Cutting a benzenoid C₂₆H₁₆ hydrocarbon of six rings into fragments: lower bounds in the extended Hubbard model

The molecule is C₂₆H₁₆, with the SMILES c1ccc2cc3c(ccc4c5cc6ccccc6cc5ccc34)cc2c1. Its 26 carbons, numbered in that order, have one π orbital each, and the 31 bonds are 1–2–…–23, 24–25–26, 1–26, 4–25, 6–23, 7–24, 10–23, 11–20 and 13–18. The Hamiltonian is H = −t Σ hᵢⱼ + U Σ nᵢ↑nᵢ↓ + V Σ (nᵢ − 1)(nⱼ − 1), where hᵢⱼ = Σσ (c†ᵢσ cⱼσ + h.c.) hops along a bond. Here t = 1, U = 3 and V = 0.5 on the bonds, so energies are in units of t.

We bound E₀, the lowest energy of this finite lattice model with 26 π electrons, using interacting pieces of at most six atoms.

Bounds are rounded outwards (lower ones down, upper ones up, after a tiny safety margin that can shift even round values). Gaps and percentages come from the printed numbers.

From above, the best determinant found, which breaks spin symmetry with |n↑ − n↓| up to 0.53, gives −20.132 and a matrix-product state of bond dimension 300 gives E₀ ≤ −22.498, with a hopping energy of −33.6. For a lower bound, put xᵢ = nᵢ − 1 and qᵢ = xᵢ²/2. Since Σxᵢ = 0, the on-site terms equal 3Σqᵢ. If H is cut into pieces, E₀ is at least the sum of their lowest eigenvalues, each taken over all electron numbers N and spins S (Anderson's bound).

Start with the stars (an atom and its neighbours). Each term is shared equally among those of the 26 pieces that contain it. Like pieces share a row.

piece | how many | N, S | energy ≥
−(1/2)(h₁₂ + h₂₃) + q₁ + q₂ + q₃ + (1/4)(x₁x₂ + x₂x₃) | 4 | 3, 1/2 | −1.0001
−(1/2)(h₁,₂₆ + h₂₅,₂₆) + q₁ + q₂₆ + (3/4)q₂₅ + (1/4)(x₁x₂₆ + x₂₅x₂₆) | 8 | 3, 1/2 | −1.0318
−(1/2)(h₃₄ + h₄₅ + h₄,₂₅) + q₃ + q₅ + (3/4)(q₄ + q₂₅) + (1/4)(x₃x₄ + x₄x₅ + x₄x₂₅) | 6 | 4, 1 | −1.3468
−(1/2)(h₄₅ + h₅₆) + (3/4)(q₄ + q₆) + q₅ + (1/4)(x₄x₅ + x₅x₆) | 4 | 3, 1/2 | −1.0626
−(1/2)(h₅₆ + h₆₇ + h₆,₂₃) + q₅ + (3/4)(q₆ + q₇ + q₂₃) + (1/4)(x₅x₆ + x₆x₇ + x₆x₂₃) | 4 | 4, 1 | −1.3724

So E₀ ≥ −4×1.0001 − 8×1.0318 − 6×1.3468 − 4×1.0626 − 4×1.3724 = −30.0756. The pieces' ground states disagree: ⟨h₉,₁₀⟩ is 1.05 in {9, 10, 11, 23} but 1.41 in {8, 9, 10} (the symmetry-averaged trial state has 0.94), and ⟨q₆⟩ is 0.109 in {6, 10, 22, 23} but 0.221 in {5, 6, 7, 23} (the trial state has 0.181). Moving a little of a term to the piece where it contributes the higher energy raises the sum.

The next table tunes the shares, then adds a free-electron piece that spans the whole graph (its minimum is −Σ|one-electron levels|), and then lets overlapping pieces trade terms Sᵢ·Sⱼ, xᵢxⱼ and longer hops that cancel in the sum.

pieces | how many | atoms in each | equal | tuned | free piece | trades | gap/hopping energy | seconds
bonds | 31 | 2 | −51.41 | −51.36 | −33.63 | −33.63 | 33% | 2.1
stars | 26 | 3–4 | −30.08 | −26.58 | −26.55 | −26.47 | 12% | 1.6
connected triples | 46 | 3 | −33.68 | −30.97 | −28.58 | −28.47 | 18% | 3.9
hexagons | 6 | 6 | −28.58 | −28.39 | −26.84 | −26.58 | 12% | 4.6
connected sets of four | 78 | 4 | −33.66 | −26.32 | −26.28 | −25.20 | 8.0% | 24
bonds with all their neighbours | 31 | 4–6 | −29.83 | −25.80 | −25.77 | −24.20 | 5.1% | 37

For the bonds with all their neighbours, the three steps remove 55%, 0.4% and 21% of the equal shares' gap. The stars end above the hexagons, although the latter have up to six atoms.

Here is a whole certificate on the stars, with the shares from the column “tuned” rounded. Copies are images under the twofold symmetry of H. A piece's slack is its mean in the symmetry-averaged trial state less its bound.

piece | copies | N, S | energy ≥ | slack
−0.5h₁₂ − 0.6h₂₃ − 0.1q₁ + 2.9q₂ + 0.6q₃ + 0.3(x₁x₂ + x₂x₃) | 2 | 3, 1/2 | −1.010 | 0.129
−0.5h₁₂ − 0.6h₁,₂₆ + 2.8q₁ − 0.2q₂ + 0.7q₂₆ + 0.2x₁x₂ + 0.3x₁x₂₆ | 2 | 2, 0 or 4, 0 | −1.017 | 0.131
−0.4h₁,₂₆ − 0.3h₂₅,₂₆ + 0.3q₁ + 2.1q₂₆ + 0.2x₁x₂₆ + 0.3x₂₅x₂₆ | 2 | 3, 1/2 | −0.626 | 0.106
−0.4h₂₃ − 0.3h₃₄ + 0.3q₂ + 2.2q₃ − 0.1q₄ + 0.2(x₂x₃ + x₃x₄) | 2 | 2, 0 or 4, 0 | −0.626 | 0.114
−0.7(h₃₄ + h₄₅) − 0.5h₄,₂₅ + 0.2q₃ + 3.1q₄ + 0.4q₅ + 0.3(x₃x₄ + x₄x₂₅) + 0.2x₄x₅ | 2 | 4, 1 | −1.584 | 0.228
−0.3(h₄₅ + h₅₆) + 2q₅ + 0.1q₆ + 0.3(x₄x₅ + x₅x₆) | 2 | 2, 0 or 4, 0 | −0.560 | 0.140
−0.5h₄,₂₅ − 0.8h₂₄,₂₅ − 0.7h₂₅,₂₆ + 0.7q₂₄ + 2.9q₂₅ + 0.2q₂₆ + 0.2(x₄x₂₅ + x₂₅x₂₆) + 0.3x₂₄x₂₅ | 2 | 4, 1 | −1.693 | 0.245
−0.7h₅₆ − 0.5(h₆₇ + h₆,₂₃) + 0.6q₅ + 2.9q₆ + 0.2(x₅x₆ + x₆x₇) + 0.3x₆x₂₃ | 2 | 3, 1/2 or 5, 1/2 | −1.390 | 0.211
−0.5h₆₇ − 0.7h₇₈ − 0.8h₇,₂₄ + 3.1q₇ + 0.1q₈ + 0.7q₂₄ + 0.3(x₆x₇ + x₇x₈ + x₇x₂₄) | 2 | 3, 1/2 or 5, 1/2 | −1.692 | 0.247
−0.5(h₆,₂₃ + h₁₀,₂₃) − 0.6h₂₂,₂₃ + 0.1q₂₂ + 3.1q₂₃ + 0.2x₆x₂₃ + 0.25x₁₀x₂₃ + 0.3x₂₂x₂₃ | 2 | 2, 0 or 6, 0 | −1.316 | 0.243
−0.3h₇₈ − 0.4h₈₉ − 0.1q₇ + 2.3q₈ + 0.4q₉ + 0.2x₇x₈ + 0.3x₈x₉ | 2 | 2, 0 or 4, 0 | −0.615 | 0.115
−0.2(h₇,₂₄ + h₂₄,₂₅) + 1.6q₂₄ + 0.1q₂₅ + 0.2(x₇x₂₄ + x₂₄x₂₅) | 2 | 3, 1/2 | −0.326 | 0.096
−0.6h₈₉ − 0.4h₉,₁₀ + 0.6q₈ + 2.5q₉ − 0.1q₁₀ + 0.2(x₈x₉ + x₉x₁₀) | 2 | 2, 0 or 4, 0 | −0.930 | 0.128

So E₀ ≥ −2×1.010 − 2×1.017 − 2×0.626 − 2×0.626 − 2×1.584 − 2×0.560 − 2×1.693 − 2×1.390 − 2×1.692 − 2×1.316 − 2×0.615 − 2×0.326 − 2×0.930 = −26.770. The slacks of all copies add up to 4.266, which is this certificate's gap up to rounding, and 12% of that lies in the piece on {6, 7, 8, 24} and its image. The best entry in the table of all the cuts gives −24.20 ≤ E₀ ≤ −22.498.